A Delsarte–Yudin test of the axes through a cyclic code of length 14 and dimension 5 over GF(2) as a ground state of 1/r⁴ on ℝP¹³

N = 16 undirected axes in ℝ¹⁴ act as classical particles. Two at an angle θ have the distance r = sin θ. The energy E sums 1/r⁴ over all 120 pairs, and E₀ is its minimum. The candidate is the axes through the sequences of length 14 over GF(2) that obey the linear recurrence with characteristic polynomial z⁵ + z⁴ + z³ + 1, with each symbol replaced by ±1 and the whole vector normalized.

Bounds are rounded outwards (lower ones down, upper ones up). Unlike other decimals, differences from a bound (also as percentages) use its printed value.

Words that differ in w places have the inner product 1 − (1/7)w. The code is linear, and listing it gives each word's partners as 7 at w = 6, 16 at w = 7, 7 at w = 8, 1 at w = 14. Opposite points share an axis, so the counts at ± each inner product are added and halved.

With t = cos²θ, a pair has f(t) = 1/(1 − t)². The zonal polynomials of ℝP¹³ are P₁ = (14t − 1)/13, P₂ = (96t² − 32t + 1)/65, P₃ = (528t³ − 360t² + 54t − 1)/221, … Decimals are calculated from unrounded values, and then rounded.
t | partners n | f | P₁ | P₂ | P₃
0 | 8 | 1 | −1/13 | 1/65 | −1/221
1/49 | 7 | 2401/2304 | −5/91 | 929/156065 | −0.00019642
So E/N = ½ Σ n f = 35239/4608. The candidate's structure factors S_k = 1 + Σ n P_k are S₁ = 0, S₂ = 25968/22295, S₃ = 0.96243, so it's a 1-design. Any configuration's S_k are sums of squares, and for h = Σ c_k P_k,
2E/N = 16c₀ − h(1) + Σ n (f − h) + Σ_(k≥1) c_k S_k.
A bound needs h ≤ f and c₁, c₂, … ≥ 0.

Interpolating f at its own 0, 1/49, 1/49 gives Newton coefficients 1, 4753/2304, 175273/55296, and h = 1.185183 + (470561/165888) P₁ + 2.146167 P₂. It proves E₀/N ≥ 6.397, and misses the candidate by (c₂S₂)/2 ≈ 1.25.

With S₁ = 0 the 15 partners have the mean t = 1/105, so Jensen's inequality suggests a tangent nearby. At t = 1/100, f = 10000/9801 and f′ = 2.06122, so the tangent is h = 1.146922 + 1.91399 P₁. The slack f − h = (10000/970299)(t − 1/100)²(299 − 200t)/(1 − t)² is nonnegative on [0, 1). Hence E₀/N ≥ (16c₀ − h(1))/2 ≈ (16 × 1.146922 − 10000/3267)/2, and
7.64491 ≤ E₀/N ≤ 7.64736.

These bounds differ by 0.00245, which is 0.17% of the 1.44 saved over random positions. Of the slack, 50.7% comes from t = 0 and 49.3% from t = 1/49. The candidate is not a ground state: numerical descent reaches a verified E/N ≤ 7.64600, which is below the candidate's E/N by 0.00135, or 55% of the gap. So 7.64491 ≤ E₀/N ≤ 7.64600.